Weighted clusters for the spin-1/2 XXZ model on the staggered dimer cubic lattice, J = (1, 0.5, 0.3), Δ = −0.5

Spins 1/2 sit on the infinite staggered dimer cubic lattice. Its 3D cell has two sites (A1, A2), and A2(−1,1,1) is A2 shifted by (−1,1,1) cells. Each cell's six bonds form three symmetry classes:
class 1, J₁ = 1: A1–A2 (making dimers)
class 2, J₂ = 0.5: A1–A2(−1,1,1) (making dimers)
class 3, J₃ = 0.3: A1–A2(−1,0,0), A1–A2(0,0,1), A1–A2(−1,1,0), A1–A2(0,1,1) (making sheets)
H = Σ J (SˣᵢSˣⱼ + SʸᵢSʸⱼ + Δ SᶻᵢSᶻⱼ) counts each bond once, with Δ = −0.5 and ħ = 1. Bound the ground-state energy per site, e.

Bounds are rounded outwards (lower ones down, upper ones up). Gaps and percentages come from the printed numbers.

Let t₁, t₂, t₃ be the means of ⟨SˣSˣ + SʸSʸ⟩ over each class and z₁, z₂, z₃ those of ⟨SᶻSᶻ⟩ over each class. Then e = 0.5 t₁ + 0.25 t₂ + 0.6 t₃ − 0.25 z₁ − 0.125 z₂ − 0.3 z₃. One bond splits by its total Sᶻ, with levels −0.375, 0.625, −0.125 in class 1; −0.1875, 0.3125, −0.0625 in class 2; −0.1125, 0.1875, −0.0375 in class 3. Term by term, e ≥ −(1/2) × 0.375 − (1/2) × 0.1875 − 2 × 0.1125 > −0.5063.

Any state bounds e from above. These repeat a unit along the given cell vectors, perhaps with commuting or disjoint gates on top, so that interval arithmetic can evaluate them on the infinite lattice.
optimized unit | repeated by | e ≤
two unentangled spins | (1,0,0) (0,1,0) (0,0,1) | −0.3375 + 10⁻⁶
two spins with 6 commuting gates exp(−iθSᶻSᶻ), one a bond, in local axes | (1,0,0) (0,1,0) (0,0,1) | −0.3440
one 16-site cluster | (2,−2,0) (1,1,0) (1,0,2) | −0.3433
one 16-site cluster joined by four 4-site gates | (2,−2,0) (1,1,0) (1,0,2) | −0.3440

For Anderson's cluster bound, spread one cell's total couplings, 1 for t₁, 0.5 for t₂, 1.2 for t₃, −0.5 for z₁, −0.25 for z₂ and −0.6 for z₃, over the matching terms in a cluster, to make an operator W. Averaged over its symmetry copies, ⟨W⟩ = 2e in the ground state, so e ≥ λ/2 for its lowest eigenvalue λ. The weights can be tuned, and other terms added with weights that cancel over equivalent places, since neither changes that average. These are six of 50 clusters tried with tuned weights, each the best trade-off of bound and simplicity in its size range, except V, picked as a weaker contrast:
I, a class-3 bond with four of its ten neighbours: A1, A2(−1,0,0), A1(0,−1,−1), A2(−1,1,1), A2, A1(−1,0,0)
II, A1 with its six neighbours and one further site: A1, A2(−1,1,1), A2, A1(−1,1,1), A2(−1,0,0), A2(0,0,1), A2(−1,1,0), A2(0,1,1)
III, a class-3 bond with eight of its ten neighbours: A1, A2(−1,0,0), A1(0,−1,−1), A2(−1,1,1), A2, A1(−1,0,0), A1(0,−1,0), A2(0,0,1), A1(−1,0,−1), A2(−1,1,0)
IV, a class-2 bond with its ten neighbours: A1, A2(−1,1,1), A2, A1(−1,1,1), A1(−1,0,0), A1(0,0,1), A2(−1,0,0), A2(0,0,1), A1(−1,1,0), A1(0,1,1), A2(−1,1,0), A2(0,1,1)
V, a class-1 bond with its ten neighbours: A1, A2, A1(1,−1,−1), A2(−1,1,1), A1(1,0,0), A1(0,0,−1), A2(−1,0,0), A2(0,0,1), A1(1,−1,0), A1(0,−1,−1), A2(−1,1,0), A2(0,1,1)
VI, a class-2 bond with its ten neighbours and two further sites: A1, A2(−1,1,1), A2, A1(−1,1,1), A1(1,−1,−1), A2(−2,2,2), A1(−1,0,0), A1(0,0,1), A2(−1,0,0), A2(0,0,1), A1(−1,1,0), A1(0,1,1), A2(−1,1,0), A2(0,1,1)

The table has certified lower bounds on e, with the number of free weights in brackets. The gap is from a row's best bound to the best trial state's energy, relative to that energy's magnitude, 0.3440.
cluster | sites | bonds by class | equal weights | tuned weights | added pair terms | added four-site terms | gap | seconds
I | 6 | 2+2+3 | −0.3807 | −0.3769 (2) | −0.3768 (4) | −0.3768 (6) | 9.5% | 0.2
II | 8 | 2+1+4 | −0.3689 | −0.3653 (2) | −0.3651 (6) | −0.3651 (8) | 6.1% | 0.6
III | 10 | 2+2+9 | −0.3674 | −0.3612 (6) | −0.3606 (12) | not run | 4.8% | 0.9
IV | 12 | 6+1+8 | −0.3606 | −0.3575 (2) | −0.3567 (4) | −0.3567 (6) | 3.7% | 1
V | 12 | 1+6+8 | −0.3622 | −0.3588 (2) | −0.3577 (4) | −0.3577 (6) | 4.0% | 1
VI | 14 | 6+3+8 | −0.3634 | −0.3556 (4) | −0.3548 (8) | not run | 3.1% | 4
On VI, tuned weights close 40% of the gap from −0.3634 and added pair terms 4.1%.

Number the sites of IV from 1 to 12. Each row's terms share its weight evenly.
for | terms | equal weight | mean in a ground state of that W | tuned weight
t₁ | 1–3, 2–4 | 1/3 | −0.281 | 0.7
t₁ | 5–7, 6–8, 9–11, 10–12 | 2/3 | −0.341 | 0.3
t₂ | 1–2 | 0.5 | −0.297 | 0.5
t₃ | 1–7, 1–8, 1–11, 1–12, 2–5, 2–6, 2–9, 2–10 | 1.2 | −0.261 | 1.2
z₁ | 1–3, 2–4 | −1/6 | −0.032 | −0.3
z₁ | 5–7, 6–8, 9–11, 10–12 | −1/3 | −0.091 | −0.2
z₂ | 1–2 | −0.25 | −0.048 | −0.25
z₃ | 1–7, 1–8, 1–11, 1–12, 2–5, 2–6, 2–9, 2–10 | −0.6 | −0.023 | −0.6
Equal weights let t₁ be −0.341 on 5–7 but −0.281 on the equivalent 1–3. Tuning gives these two terms the weights 0.075 and 0.35, and both means become −0.301 in a mixture of the tuned W's lowest states. For total Sᶻ = 0, 1, 2, 3, 4, W's lowest levels are −0.7151, −0.7078, −0.6856, −0.6469, −0.5871, and no other sector goes below the least of them. With these rounded weights, interval Cholesky factorization proves W ≥ −0.7151, so e ≥ −0.3576. The table's −0.3575 comes from a separate certificate, with the weights tuned to seven decimals.

That optimum still tells apart operators that the lattice makes equivalent. Added terms equalize the set below, the best of up to four tried, using one of the two further free weights.
added terms | mean beforehand | weight
SˣSˣ + SʸSʸ on 1–5, 1–6, 1–9, 1–10, 2–7, 2–8, 2–11, 2–12 | 0.259 | −0.22
SˣSˣ + SʸSʸ on 3–7, 3–8, 3–11, 3–12, 4–5, 4–6, 4–9, 4–10 | 0.271 | 0.22
The eight earlier weights are now 1.04, −0.04, 0.5, 1.2, −0.66, 0.16, −0.25, −0.6. With this rounding, W ≥ −0.7134, so e ≥ −0.3567, a gain of 0.0009.

The best lower bound is the table's entry for VI with added pair terms, whose certificate isn't printed. So −0.3548 ≤ e ≤ −0.3440, which is 0.0065 to 0.0173 below the unentangled state's −0.3375. Quantum Monte Carlo on 1024 sites at temperature 1/40 gives an uncertified −0.3456 ± 0.0002, 85% of the way from the lower bound to the upper.
uncertified mean | optimum of cluster VI | best trial state | difference × coefficient in e
t₁ | −0.2981 | −0.2846 | 0.0068
t₂ | −0.2732 | −0.2575 | 0.0039
t₃ | −0.2650 | −0.2508 | 0.0085
z₁ | −0.0490 | −0.0364 | −0.0032
z₂ | −0.0277 | −0.0138 | −0.0017
z₃ | −0.0195 | −0.0076 | −0.0036
The last column adds up to 0.0107, which differs from cluster VI's gap of 0.0108 owing to rounding.

Retuning cluster IV, without added terms, at other values of Δ gives these bounds, beside some of its uncertified means:
Δ | e ≥ | z₁ | z₂ | z₃
−1.1 | −0.3713 | 0.25 | 0.25 | 0.25
−0.9 | −0.3408 | −0.03 | −0.03 | −0.02
−0.7 | −0.3484 | −0.04 | −0.03 | −0.02
−0.3 | −0.3680 | −0.06 | −0.04 | −0.02
−0.1 | −0.3800 | −0.08 | −0.05 | −0.02
0.3 | −0.4086 | −0.10 | −0.05 | −0.03
Used as a trial state at another Δ, the original ground state has energy e + (0.5 z₁ + 0.25 z₂ + 0.6 z₃)(Δ + 0.5), which can't be below that row's bound. Since e ≤ −0.3440, Δ = 0.3 gives 0.5 z₁ + 0.25 z₂ + 0.6 z₃ ≥ (−0.4086 + 0.3440)/0.8 ≥ −0.081 and Δ = −0.9 gives 0.5 z₁ + 0.25 z₂ + 0.6 z₃ ≤ (−0.3408 + 0.3440)/(−0.4) ≤ −0.008.